Error bounds on the occupation of 9b in disulfane

Disulfane, HSSH, is a chain H–S–S–H with dihedral angle τ (0° is cis), with its middle bond along z. It has S–H = 1.36 Å, S–S = 2.10 Å, ∠HSS = 98° and τ = 90°. Ĥ is the Coulomb Hamiltonian of 8 electrons (26 more are frozen) in 8 orbitals: 7b² 8a² 8b² 9a² of Hartree–Fock (RHF) in cc-pVDZ, and the span of their 4 most occupied MP2 natural virtuals. Its rounded integrals define a finite-basis problem, not the continuum one. Energies are in mEh, with totals counted from E(RHF) = −796.223 Eh. The Fock levels are 7b −546 (76% on S), 8a −473 (100% on S), 8b −385 (95% on S), 9a −382 (96% on S), 9b 246 (100% on S), 10b 475, 10a 489 and 11a 710. Percentages are uncertified weights of orbitals on sets of like atoms and, below, of vectors in excitations i → a of the RHF determinant (only the largest are listed).

ψ is the lowest of 900 ¹A states (in C₂), and A is the occupation of 9b, the number of electrons in that orbital. Operators are projected on these states. Enclose ⟨A⟩ in ψ from the means E, a and standard deviations σ, Δ of Ĥ, A in trial states φ: configuration interaction truncated by excitation rank. A sharp floor under the second level may be used. Bounds are rounded outwards. Widths are taken from the printed bounds; other table entries, intermediate steps and diagnostics use unrounded values.

As an exception, ratios quoted in the text come from the printed numbers. Bounds on sin θ are rounded up, and the worst-case cos θ down.

The one-electron matrix of A has the rounded eigenvalues 0 (×7), 1. Filling the unrounded ones from either end with 4 pairs gives A₋ = 0 ≤ A ≤ A₊ = 2. The determinant is an eigenstate of A, with Δ = 0, and its σ² = 238² is 10% 8a² → 9b², 8.7% 8a 8b → 9b 11a and 7.1% 8a 9a → 9b 10b. The second ¹A level (94% 8b → 9b), rounded down, is β = 288. A verified Cholesky factorization of Ĥ − β plus a rank-one term proves that only ψ lies below it (this step needs the whole matrix, and is not timed below).

Write ψ = φ cos θ + χ sin θ, with χ ⊥ φ. Any admixture of levels above β adds to the spread of φ's energy, so (Temple, Eckart) tan θ ≤ σ/(β − E), which for CISD is 49.61/(288 + 40.6): at worst, sin θ = 0.1493 and cos θ = 0.9887. If B ⪰ 0 has mean b in φ, Cauchy–Schwarz gives ⟨B⟩ ≥ ⟨ψ|B|φ⟩²/b ≥ (b cos θ − Δ sin θ)²/b for a positive bracket (Weinhold). Here a = 0.026 and Δ = 0.2075. For B = A the bracket is 0.026×0.9887 − 0.2075×0.1493 = −0.005, which adds nothing to A₋. For B = 2 − A the bracket is 1.974×0.9887 − 0.2075×0.1493 = 1.921, so ⟨A⟩ ≤ 2 − 1.921²/1.974 ≈ 0.14.

The same steps for each trial state, with the milliseconds taken to find it, give:
φ | dimension | ms | E | σ | a | Δ | sin θ ≤ | lower | upper
RHF | 1 | <0.1 | 0.0 | 238 | 0.000 | 0 | 0.637 | A₋ | 0.81
CISD | 81 | 0.5 | −40.6 | 49.6 | 0.026 | 0.207 | 0.150 | A₋ | 0.14
CISDT | 289 | 4 | −40.9 | 44.6 | 0.026 | 0.209 | 0.135 | A₋ | 0.12
CISDTQ | 611 | 24 | −41.6 | 5.45 | 0.028 | 0.215 | 0.0166 | 0.021 | 0.036
CISDTQ5 | 819 | 56 | −41.6 | 4.14 | 0.028 | 0.215 | 0.0126 | 0.022 | 0.034
CISDTQ56 | 891 | 74 | −41.6 | 0.286 | 0.02779 | 0.215 | 0.000868 | 0.02741 | 0.02817

The width at CISDTQ56 is 2.7% of 0.0278, the distance from RHF's 0 to the uncertified true 0.0278.

Diagonalization (uncertified) gives E₀ = −41.62 and ⟨A⟩ = 0.027792, and locates the slack. For some of the trial states, the table compares the bound on sin θ that an exact E₀ would allow with the true value, and then shows what the error χ is made of and how much it changes ⟨A⟩:
φ | E − E₀ | Eckart's √((E − E₀)/(β − E₀)) | true sin θ | χ | cosine of χ and (A − a)φ | linear term, sin 2θ ⟨χ, Aφ⟩ | ⟨A⟩ − a
CISD | 0.99 | 0.055 | 0.021 | 69% quadruples | 0.16 | 0.0014 | 0.0020
CISDT | 0.77 | 0.049 | 0.018 | 95% quadruples | 0.14 | 0.0010 | 0.0014
CISDTQ | 0.0081 | 0.0050 | 0.0015 | 51% 6-fold excitations | 0.029 | 1.9×10⁻⁵ | 2.3×10⁻⁵
CISDTQ5 | 0.0044 | 0.0037 | 0.0011 | 98% 6-fold excitations | 0.022 | 1.0×10⁻⁵ | 1.2×10⁻⁵
CISDTQ56 | 1.7×10⁻⁵ | 0.00023 | 5.9×10⁻⁵ | 52% 8-fold excitations | 0.0019 | 4.9×10⁻⁸ | 5.6×10⁻⁸

At CISDT, the bound on sin θ is 7.5 times the truth: it allows for an error only 330 above E₀, while the root-mean-square excitation is 2500. For CISDT, (A − a)φ is 97% doubles and χ mainly quadruples, and taking the two as parallel overstates the linear term 7.1-fold.

With CISDTQ56's sin θ ≤ 0.000868, other observables are bounded too:
observable | range | RHF | a | Δ | lower | upper
S–S midpoint density, the density of all electrons halfway between those nuclei (in a₀⁻³) | [0.0906, 0.1595] | 0.1417 | 0.141039 | 0.0212 | 0.141002 | 0.141076
number of promoted electrons, the total occupation of the orbitals that RHF leaves empty | [0, 8] | 0 | 0.0648 | 0.357 | 0.0641 | 0.0654

Varying S–S, with new orbitals, CISDTQ56 gives:
S–S | β − E | σ | sin θ ≤ | range | a | Δ | lower | upper
1.80 Å | 466 | 0.287 | 0.000616 | [0, 2] | 0.01441 | 0.150 | 0.01422 | 0.01460
2.10 Å | 330 | 0.286 | 0.000868 | [0, 2] | 0.02779 | 0.215 | 0.02741 | 0.02817
2.50 Å | 153 | 0.279 | 0.00182 | [0, 2] | 0.0886 | 0.401 | 0.0871 | 0.0901
2.80 Å | 83 | 0.298 | 0.00361 | [0, 2] | 0.1908 | 0.581 | 0.1866 | 0.1950
3.40 Å | 24 | 0.399 | 0.0168 | [0, 2] | 0.497 | 0.862 | 0.467 | 0.526

So ⟨A⟩ rises at each step from 1.80 Å to 3.40 Å.